Second-order bounds on the N1–C2 π bond order in 3-chloropyrrole

3-Chloropyrrole, C₄H₄ClN, is the planar ring NH–CH–C(Cl)–CH–CH, numbered 1 to 5 in that order, with Cl6 on C3. The ring atoms lie on a circle in the yz plane, with z pointing from its centre to N1 and numbers increasing from +z towards +y, and outside bonds are radial. It has N1–C2 = 1.37, C2–C3 = 1.39, C3–C4 = 1.42, C4–C5 = 1.39, C5–N1 = 1.37, C3–Cl6 = 1.73, N–H = 1.01 and C–H = 1.09 Å. Ĥ is the Coulomb Hamiltonian of 8 π electrons (44 more are frozen) in 6 orbitals: π₁² π₂² π₃² π₄² of Hartree–Fock (RHF) in cc-pVDZ, and the 2 virtual π combinations closest to the STO-3G space. Its rounded integrals define a finite-basis problem, not the continuum one. Energies are in Eh, with totals counted from E(RHF) = −667.744 Eh. The Fock levels are π₁ −0.586 (42% on N1), π₂ −0.483 (75% on Cl6), π₃ −0.347 (39% on C4), π₄ −0.302 (37% on C2), π₅ 0.273 (33% on C2) and π₆ 0.347 (38% on C4). Percentages are uncertified weights of orbitals on atoms and, below, of vectors in excitations i → a of the RHF determinant (only the largest are listed).

ψ is the lowest of 105 ¹A′ states (in Cs), and A is the N1–C2 π bond order, ½(u†v + v†u) summed over spin, for their atomic p_x orbitals u and v. Operators are projected on these states. Atomic orbitals are the valence STO-3G functions, projected on the active orbitals and Löwdin-orthogonalized. Enclose ⟨A⟩ in ψ with a width quadratic in the error of the trial states φ: the normalized Møller–Plesset wavefunctions through a given order. A sharp floor under the second level may be used. Bounds are rounded outwards. Widths are taken from the printed bounds; other table entries, intermediate steps and diagnostics use unrounded values.

As exceptions, shares of the width and ratios quoted in the text come from the printed numbers. The bound s on the sine of φ's angle to ψ is rounded up.

The one-electron matrix of A has the rounded eigenvalues −0.5, 0 (×4), 0.5. Filling the unrounded ones from either end with 4 pairs gives A₋ = −1 ≤ A ≤ A₊ = 1. The second ¹A′ level (43% π₃ → π₅), rounded down, is β = 0.264. A verified Cholesky factorization of Ĥ − β plus a rank-one term proves that only ψ lies below it (this step needs the whole matrix, and is not timed below). Let E and a be the means in φ, r = (Ĥ − E)φ, σ = ‖r‖ and f = (A − a)φ. By Temple and Eckart, the sine of φ's angle to ψ is at most s = σ/√(σ² + (β − E)²).

For x ⊥ φ, subtracting [Ĥ, |x⟩⟨φ| − |φ⟩⟨x|] from A leaves ⟨A⟩ unchanged since ψ is an eigenstate (the hypervirial theorem). In φ, the mean becomes a′ = a − 2⟨r, x⟩ and the spread ρ = ‖f − Kx‖, where K is Ĥ − E projected off φ. Splitting ψ along and across φ then puts ⟨A⟩ between a′ ∓ 2sρ + s²(A∓ − a′ ∓ 2σ‖x‖), and solving Kx ≈ f removes the term linear in s.

Order 3 has E = −0.0469 and σ = 0.01721, so s = 0.01721/√(0.01721² + 0.3109²) ≈ 0.0553. It has a = 0.48569, ‖f‖ = 0.4168 and ⟨r, f⟩ = 0.000849. On f, K has mean 0.58608 and root mean square 0.65733, so the best multiple is x = (0.58608/0.65733²) f = 1.36 f, with ρ = 0.4168×√(1 − (0.58608/0.65733)²) ≈ 0.189. With x minimizing ρ among m vectors f, Kf, …:
m | ms | ρ | ‖x‖ | a′ | 2sρ | lower | upper
0 | – | 0.417 | 0 | 0.48569 | 0.0461 | 0.435 | 0.534
1 | 0.4 | 0.189 | 0.565 | 0.48339 | 0.0209 | 0.457 | 0.506
2 | 2 | 0.0751 | 0.822 | 0.48215 | 0.00830 | 0.469 | 0.493
4 | 3 | 0.0189 | 0.903 | 0.48175 | 0.00209 | 0.475 | 0.486
8 | 4 | 0.000887 | 0.914 | 0.48178 | 9.80×10⁻⁵ | 0.4770 | 0.4836
16 | 6 | 2.21×10⁻⁶ | 0.915 | 0.48177 | 2.44×10⁻⁷ | 0.4771 | 0.4835

At m = 8 the bounds are 0.48178 − 9.80×10⁻⁵ − 0.00305×(1.482 + 0.031) and 0.48178 + 9.80×10⁻⁵ + 0.00305×(0.518 + 0.031). The two terms in ρ are then 3.0% of the width, against 93% at m = 0. The last x is 33% π₄ → π₅, 25% π₃ → π₅ and 11% π₃ → π₆, and its largest contributions to a′ − a are −0.00096 (π₄² → π₅²), −0.00080 (π₃ → π₅) and −0.00080 (π₁ π₄ → π₅ π₆).

Diagonalization gives 0.481658, from which these errors are counted. Each row uses the first m within 15% of its best width, and the last column divides its width by 0.0178, the distance from RHF's 0.4995 to the uncertified true 0.4817 (A₋ or A₊ marks a bound no better than that):
φ | dimension | σ | s | error of a | of the last a′ | width at m = 0 | m used | lower | upper | relative width
RHF | 1 | 0.200 | 0.604 | 0.018 | 0.017 | 1.6 | 4 | −0.3 | 0.9 | 67
order 1 | 45 | 0.0796 | 0.254 | 0.011 | 0.0029 | 0.56 | 4 | 0.36 | 0.54 | 10
order 2 | 105 | 0.0363 | 0.117 | 0.0070 | 0.00054 | 0.23 | 8 | 0.460 | 0.491 | 1.7
order 3 | 105 | 0.0172 | 0.0553 | 0.0040 | 0.00012 | 0.099 | 8 | 0.4770 | 0.4836 | 0.37
order 4 | 105 | 0.00826 | 0.0266 | 0.0022 | 2.9×10⁻⁵ | 0.047 | 8 | 0.4805 | 0.4822 | 0.096
order 6 | 105 | 0.00188 | 0.00606 | 0.00056 | 2.1×10⁻⁶ | 0.011 | 16 | 0.481605 | 0.481680 | 0.0042

From order 1 to order 6, s falls 42-fold, the plain width 51-fold and the corrected one 2400-fold. The RHF value, 0.49949999, is first excluded by order 2, and order 6 proves that correlation in this space lowers ⟨A⟩ by 0.017819 to 0.017895. Of the uncertified shift, −0.0178, changes of occupation (chiefly π₁ −0.017, π₃ −0.034, π₄ −0.060, π₅ +0.066 and π₆ +0.049) supply −0.0191. The other 0.0013 is off-diagonal, A_pq times the density matrix, with its largest terms from π₁–π₃ (2×0.116×0.0117 ≈ 0.0027), π₁–π₅ (2×0.0916×0.0114 ≈ 0.0021) and π₂–π₄ (2×0.104×0.00986 ≈ 0.0021).